One electron in BeH₄⁷⁺, with neighbouring nuclei 0.5 bohr apart

Nuclei of charges 4, 1, 1, 1 and 1 are fixed with the last four 0.5 bohr from the first, in tetrahedral directions. In atomic units and in the continuum, an electron has h = −∇²/2 − Σ Zₖ/rₖ. Bound its lowest level E.

Final and intermediate bounds are rounded outwards (lower ones down, upper ones up), with their coefficients and those of P rounded in the safe direction and distances between nuclei down. Gaps come from the printed bounds.

1. The united atom. With kinetic shares 1/2, 1/8, 1/8, 1/8, 1/8, h is an average of atoms of charge 8, so E ≥ −8²/2 = −32.

2. One function on each nucleus. With K = (κ² − ∇²)/2, each 1/rₖ is K/κ on e^(−κrₖ) and at most K/(2κ) on its K-orthogonal complement (Coulomb Sturmians). In K's inner product their normalized overlap is S = (1 + κd)e^(−κd) at distance d. So h's nth level is at least −κ²/2 if Σ Zₖ + λₙ ≤ 2κ, where λₙ is the nth largest eigenvalue of SₖₗZₗ.
At κ = 6.10, S is at most 0.1919 (d = 0.5) and 0.0411 (d = 0.5√(8/3)), and λ₁ is at most the largest row sum with the weights 1, 0.25, 0.25, 0.25, 0.25:
nucleus 1: 4 + 0.1919 ≤ 4.192
nuclei 2, 3, 4 and 5: 1 + (4·0.1919 + 0.75·0.0411)/0.25 ≤ 4.194
As 8 + 4.194 ≤ 2·6.10, E ≥ −6.10²/2 ≥ −18.61.

3. Sharing between pairs of nuclei. Take a charge 1 from each end of 1–2, 1–3, 1–4, 1–5, and share the kinetic energy in proportion to charge. That makes h an average of diatomics h′ with charges 4 and 4. Let R be a diatomic's length, and r₁ and r₂ the distances to its ends. Put ξ = (r₁ + r₂)/R, η = (r₂ − r₁)/R, x = η² and ψ = (ξ + c)^σ·e^(−pξ)P(x), with σ = 8R/(2p) − 1. Then h′ψ/ψ + 2p²/R² = (GP/P − f)/(2r₁r₂), where y = 1/(ξ + c),
f = σ[2pc + σ + 1 − 2(p(c² − 1) + cσ)y + (σ − 1)(c² − 1)y²] and GP = (1 − x)(p²P − 2P′ − 4xP″) + 4xP′.
By Barta's inequality, P > 0 and GP ≥ P·max f prove that h′ is at least −2p²/R². P comes from the power series, and a polynomial is nonnegative on [0, 1] if its coefficients' running sums are.
R = 0.5, p = 1.49: σ = 4/2.98 − 1 ≈ 0.34228, and c = 0.9 gives f ≤ 1.378 − 0.017y + 0.043y² ≤ 1.381 for 0 < y ≤ 1/1.9. P = 1 + 0.41x + 0.05x² has GP − 1.381P = 0.0191 − 0.016069x + 0.131714x² − 0.111005x³, with running sums 0.0191, 0.003031, 0.134745, 0.02374. So h′ ≥ −2·1.49²/0.5² ≥ −17.77.
Hence E ≥ −17.77.

4. A trial state. Put e^(−s) at nucleus 1, with s = 4.3r. Its kinetic energy is (1/2)·4.3², and its potential is 4.3·v(s), with v = 1/s − (1/s + 1)e^(−2s).
Charge 4 at the centre: v = 1.
Charge 4 at distance 0.5: s = 2.15 and v ≥ 0.44523.
So E ≤ (1/2)·4.3² − 4.3·(4 + 4·0.44523) ≤ −15.61.

Result: −17.77 ≤ E ≤ −15.61. Relative to the trial state's total binding, 15.61, the gaps are 105% (united atom), 19.2% (Sturmians) and 13.8% (pairs of nuclei). The nuclei repel by 16/0.5 + 6/(0.5√(8/3)) ≥ 39.34, so the total is at least 21.57, above the −8 of separated nuclei.

Second case. Nuclei of charges 4, 1, 1, 1 and 1 are fixed with the last four 0.8 bohr from the first, in tetrahedral directions.

1. The united atom. As in the last case.

2. One function on each nucleus.
At κ = 6.02, S is at most 0.0472 (d = 0.8) and 0.0035 (d = 0.8√(8/3)), and λ₁ is at most the largest row sum with the weights 1, 0.063, 0.063, 0.063, 0.063:
nucleus 1: 4 + 0.252·0.0472 ≤ 4.012
nuclei 2, 3, 4 and 5: 1 + (4·0.0472 + 0.189·0.0035)/0.063 ≤ 4.008
As 8 + 4.012 ≤ 2·6.02, E ≥ −6.02²/2 ≥ −18.13.

3. A ball around each nucleus. For any vector field F, −∇² ≥ div F − F². Take F outward, of size Z(1 − x²) with x = r/a, in disjoint balls of radius a, and zero outside. In a ball that leaves the potential −W, with W ≤ Z²(1 − x²)²/2 + 2Zx/a + Σ Zₖ/(dₖ − ax), summed over the other nuclei at distances dₖ. That sum is convex, so it lies below its chord. The resulting quartic is convex for x ≥ 0.6, and below that x² − x⁴/2 ≥ 0.82x². Outside the balls the attraction is harmonic, so it peaks on a surface, where it's below W. Hence E ≥ −max W.
Nucleus 1, a = 0.48: the chord runs from 4/0.8 = 5 to 4/0.32 = 12.5, so
W ≤ 13 + 24.17x − 16x² + 8x⁴ ≤ max(13 + 0.6·24.17 − 0.36·13.12, 29.17) = 29.17.
Nuclei 2, 3, 4 and 5, a = 0.32: the chord runs from 4/0.8 + 3/1.306 ≤ 7.298 to 4/0.48 + 3/0.986 ≤ 11.38, so
W ≤ 7.798 + 10.34x − x² + x⁴/2 ≤ max(7.798 + 0.6·10.34 − 0.36·0.82, 17.638) ≤ 17.64.
So E ≥ −29.17.

4. A trial state. Put e^(−s) at nucleus 1, with s = 4r. Its kinetic energy is (1/2)·4², and its potential is 4·v(s), with v = 1/s − (1/s + 1)e^(−2s).
Charge 4 at the centre: v = 1.
Charge 4 at distance 0.8: s = 3.2 and v ≥ 0.31031.
So E ≤ (1/2)·4² − 4·(4 + 4·0.31031) ≤ −12.96.

Result: −18.13 ≤ E ≤ −12.96. Relative to the trial state's total binding, 12.96, the gaps are 147% (united atom), 39.9% (Sturmians) and 125% (balls). The nuclei repel by 16/0.8 + 6/(0.8√(8/3)) ≥ 24.59, so the total is at least 6.46, above the −8 of separated nuclei.

Third case. Nuclei of charges 4, 1, 1, 1 and 1 are fixed with the last four 2 bohr from the first, in tetrahedral directions.

1. The united atom. As in the last case.

2. A ball around each nucleus.
Nucleus 1, a = 1.2: the chord runs from 4/2 = 2 to 4/0.8 = 5, so
W ≤ 10 + 9.667x − 16x² + 8x⁴ ≤ max(10 + 9.667²/(4·13.12), 11.667) ≤ 11.781.
Nuclei 2, 3, 4 and 5, a = 0.8: the chord runs from 4/2 + 3/3.265 ≤ 2.919 to 4/1.2 + 3/2.465 ≤ 4.551, so
W ≤ 3.419 + 4.132x − x² + x⁴/2 ≤ max(3.419 + 0.6·4.132 − 0.36·0.82, 7.051) = 7.051.
So E ≥ −11.781.

3. A trial state. Put e^(−s) at nucleus 1, with s = 4r. Its kinetic energy is (1/2)·4², and its potential is 4·v(s), with v = 1/s − (1/s + 1)e^(−2s).
Charge 4 at the centre: v = 1.
Charge 4 at distance 2: s = 8 and v ≥ 0.12499.
So E ≤ (1/2)·4² − 4·(4 + 4·0.12499) ≤ −9.999.

Result: −11.781 ≤ E ≤ −9.999. Relative to the trial state's total binding, 9.999, the gaps are 220% (united atom) and 17.8% (balls). The nuclei repel by 16/2 + 6/(2√(8/3)) ≥ 9.837, so the total is at least −1.944, above the −8 of separated nuclei.